A quantum dot of six unit cubes in two layers

Layer 1:
A · ·
B · ·
C D E

Layer 2:
· · ·
F · ·
· · ·

Layers are stacked along z, with x to the right and y up the page. Bound the lowest eigenvalue λ of the continuum −∇² in the union of A to F, with ψ = 0 on its surface. Which shared faces matter most to the lower bound?

Bounds are rounded outwards (lower ones down, upper ones up). Gaps and losses come from the printed bounds.

Enlarging the dot lowers λ, so the enclosing 3×3×2 box gives λ ≥ π²(1/9 + 1/9 + 1/4) ≥ 4.660. The ball of the same volume 6, with a radius just under 1.1273, lies lower too (Faber–Krahn), so λ ≥ π²/1.1273² ≥ 7.766. Along a wall-to-wall chord of length ℓ, the kinetic energy is at least π²/ℓ² per unit probability. Summed over the axis-parallel chords through a point, 1/ℓ² is 1/9 + 1/9 + 1 = 11/9 in C; 1/9 + 1/4 + 1 = 49/36 in B; 1/9 + 1 + 1 = 19/9 in A, D and E; 1/4 + 1 + 1 = 9/4 in F. So λ ≥ 11π²/9 ≥ 12.06.

A plane section, which costs at least its own lowest level (certified separately), can replace two of the chords. Each cube then pays for its section and for the chord normal to it.

normal | sections and their lower bounds | a cheapest cube | λ ≥
x | ABCF 8.10; D, E 19.73 | C: 8.10 + π²/9 | 9.19
y | CDE 10.96; BF 12.33; A 19.73 | C: 10.96 + π²/9 | 12.05
z | ABCDE 9.18; F 19.73 | B: 9.18 + π²/4 | 11.64

The inscribed 1×3×1 box ABC gives λ ≤ 19π²/9 ≤ 20.84. A better trial state mixes the normalized ground states of three boxes, each extended by zero: u₁ on ABC (1×3×1, level 20.84), u₂ on CDE (3×1×1, level 20.84) and u₃ on BF (1×1×2, level 22.21). Where they overlap, (∫uᵢuⱼ, ∫∇uᵢ·∇uⱼ) is (0.128, 1.55) for u₁u₂; (0.429, 5.78) for u₁u₃. These are rounded to the safe side, and ψ = 10u₁ + 4u₂ + 7u₃ has ∫ψ² ≥ 235.3 and ∫|∇ψ|² ≤ 4438.93, so λ ≤ 18.87.

Hersch's method gives each shared face its own number p, and adds p∫ψ² over that face to the energy on one side and −p∫ψ² on the other, which changes nothing in total. Each cube then separates into intervals with these Robin coefficients at their ends (∞ at walls), and λ is at least the lowest cube's level. The table gives each interval's two coefficients and its ground state, with rounded constants and coordinates measured within the cube, and adds up the exact levels, each rounded down.

cube | x ends: ground state | y | z | level ≥
A | (∞, ∞): sin(πx) | (−1.9, ∞): sinh(1.80(1−y)) | (∞, ∞): sin(πz) | 9.86 − 3.24 + 9.86 = 16.48
B | (∞, ∞): sin(πx) | (0.4, 1.9): cos(1.28y − 0.30) | (∞, 1.9): sin(2.27z) | 9.86 + 1.63 + 5.14 = 16.63
C | (∞, 1.8): sin(2.25x) | (∞, −0.4): sin(1.26y) | (∞, ∞): sin(πz) | 5.04 + 1.59 + 9.86 = 16.49
D | (−1.8, 1.9): sinh(1.80(1−x) + 1.8) | (∞, ∞): sin(πy) | (∞, ∞): sin(πz) | −3.24 + 9.86 + 9.86 = 16.48
E | (−1.9, ∞): sinh(1.80(1−x)) | (∞, ∞): sin(πy) | (∞, ∞): sin(πz) | −3.24 + 9.86 + 9.86 = 16.48
F | (∞, ∞): sin(πx) | (∞, ∞): sin(πy) | (−1.9, ∞): sinh(1.80(1−z)) | 9.86 + 9.86 − 3.24 = 16.48

Hence λ ≥ 16.48, set by A, D, E and F, which beats the planes' 12.05. Subdividing tightens this. Each row below uses the optimal p on its grid for the lower bound, and Rayleigh–Ritz with piecewise triquadratic functions for the upper one. Graded parts grow as 1:3:5 from both ends.

parts per side | numbers p | functions | lower | upper | gap/upper | time
1 | 5 | 11 | 16.58 | 18.01 | 7.9% | 9 ms
2 equal | 92 | 207 | 16.82 | 17.78 | 5.4% | 20 ms
4 equal | 944 | 2303 | 17.19 | 17.63 | 2.5% | 0.2 s
4 graded | 944 | 2303 | 17.31 | 17.61 | 1.7% | 0.2 s
6 graded | 3420 | 8591 | 17.43 | 17.59 | 0.91% | 0.8 s

The undivided cubes give 16.58 with optimal p. Here one face at a time is held at p = 0, a plain Neumann cut, and the others are re-optimized.

face | size of its best p | λ ≥ | loss
B–F | 1.88 | 14.85 | 1.73
C–D | 1.78 | 15.63 | 0.95
A–B | 1.88 | 15.77 | 0.81
B–C | 0.36 | 16.22 | 0.36
D–E | 1.88 | 16.55 | 0.03